Bounds on the magnetization curve of the spin-3/2 Heisenberg antiferromagnet on the stacked kagome lattice, J = (1, 1/2)

Spins 3/2 sit on the infinite stacked kagome lattice (identical layers directly above each other). Its 3D cell has three sites (A1 to A3), and A2(0,1,0) is A2 shifted by (0,1,0) cells. Each cell's nine bonds form two symmetry classes:
class 1, J₁ = 1: A1–A2, A1–A2(0,1,0), A1–A3, A1–A3(−1,1,0), A2–A3, A2–A3(−1,0,0) (in a layer, making sheets)
class 2, J₂ = 1/2: A1–A1(0,0,1), A2–A2(0,0,1), A3–A3(0,0,1) (between layers, making chains)
H = Σ J Sᵢ·Sⱼ − h Σ Sᶻᵢ counts each bond once, with ħ = 1. Bound the ground-state energy per site e at every h ≥ 0, and the field h* at which all spins become polarized.

Decimal bounds and ranges are rounded outwards (lower ends down, upper ends up). Gaps come from the rounded bounds.

Let c₁, c₂ be the mean of ⟨S·S⟩ over each class, and m that of ⟨Sᶻ⟩. Then e = 2c₁ + (1/2)c₂ − hm. A piece with total spin T has Tᶻ ≤ T, so any rising line under its levels, plotted against T, is an operator inequality in Tᶻ. Averaged over the piece's symmetry copies, it holds for these means in any state. S₁, S₂, … are a piece's spins as listed, and a sum of spins shares its letter with its quantum number.

The bond A1–A2 has levels −15/4, −11/4, −3/4, 9/4 at T = 0, 1, 2, 3, so c₁ ≥ max[−15/4, 2m − 15/4, 4m − 19/4, 6m − 27/4].
The bond A1–A1(0,0,1) likewise gives c₂ ≥ max[−15/4, 2m − 15/4, 4m − 19/4, 6m − 27/4].
(a) On the triangle {A1, A2, A3}, T = S₁+S₂+S₃ gives S₁·S₂ + S₁·S₃ + S₂·S₃ = (1/2)T(T+1) − 45/8. Its lowest level for each T is −21/4, −15/4, −5/4, 9/4, 27/4 at T = 1/2, 3/2, 5/2, 7/2, 9/2, and Tᶻ averages to 3m. So
  3c₁ ≥ max[−21/4, (9/2)m − 6, (15/2)m − 15/2, (21/2)m − 10, (27/2)m − 27/2].
(b) On the 5-site piece {A1, A1(0,0,1), A1(0,0,−1), A2, A3}, K = S₄+S₅, L = S₂+S₃+K and T = S₁+L give 4S₁·L + 3S₄·S₅ = 2T(T+1) − 2L(L+1) + (3/2)K(K+1) − 75/4. Its lowest level for each T is −117/4, −141/4, −153/4, −153/4, −141/4, −53/4, 51/4, 171/4 at T = 1/2, 3/2, 5/2, 7/2, 9/2, 11/2, 13/2, 15/2, and Tᶻ averages to 5m. So
  11c₁ + 8c₂ ≥ max[−153/4, 15m − 195/4, 110m − 537/4, 130m − 625/4, 150m − 729/4].

Minimizing e under these, with c₁ ≤ 9/4, c₂ ≤ 9/4 and |m| ≤ 3/2, gives a broken line:
h | optimal c₁, c₂ | optimal m | e ≥
0 to 63/32 | −7/4, −19/8 | 1/6 | −75/16 − (1/6)h
63/32 to 4 | −71/52, −151/52 | 11/26 | −435/104 − (11/26)h
4 to 7 | −5/4, −11/4 | 1/2 | −31/8 − (1/2)h
7 to 9 | −5/12, −17/12 | 5/6 | −37/24 − (5/6)h
9 to 10 | 1/6, −3/4 | 1 | −1/24 − h
10 to 12 | 3/4, 1/4 | 7/6 | 13/8 − (7/6)h
above 12 | 9/4, 9/4 | 3/2 | 45/8 − (3/2)h
As e is concave in h, and its slope is at least −3/2, only the corners need proof, each by a positive combination of the inequalities. For example:
  h = 0: e = (21/16)c₁ + (1/16)(11c₁ + 8c₂) ≥ −147/64 − 153/64 = −75/16
  h = 7: e = (1/2)(c₂ − 4m) + (2c₁ − 5m) ≥ −19/8 − 5 = −59/8
  h = 12: e = (1/2)(c₂ − 6m) + (2c₁ − 9m) ≥ −27/8 − 9 = −99/8

Trial states give upper bounds. In the cone state the spins have azimuth 0° at A1, 120° at A2, 240° at A3, advancing by 0°, 0° and 180° per cell along the axes, and one polar angle θ. So e ≤ −(27/8) sin²θ + (45/8) cos²θ − (3/2)h cos θ, which is least at cos θ = (1/12)h, up to 1.
State 1 has all spins up: c₁ = 9/4, c₂ = 9/4 and m = 3/2, so e ≤ 45/8 − (3/2)h.

The pieces are added one at a time below. Gaps are relative to 3.375, the size of the trial energy at h = 0. The last column is what the inequalities allow once e is at most the trial energy, before that is rounded.
h | e ≥ from bonds | with (a) | with (b) | e ≤ | gap | m over its saturated value
0 | −9.375 | −5.375 | −4.688 | −3.375 (cone) | 39% | ≤ 0.39
2 | −9.375 | −5.542 | −5.029 | −3.625 (cone) | 42% | ≤ 0.50
4 | −9.375 | −5.875 | −5.875 | −4.375 (cone) | 44% | ≤ 0.63
6 | −9.875 | −6.875 | −6.875 | −5.625 (cone) | 37% | 0.10 to 0.74
8 | −10.875 | −8.209 | −8.209 | −7.375 (cone) | 25% | 0.26 to 0.84
10 | −11.875 | −10.042 | −10.042 | −9.625 (cone) | 12% | 0.50 to 0.92

Above h = 12 the lower bound equals the polarized state's energy, so h* ≤ 12. The cone is lower than that state up to h = 12. So h* = 12 exactly.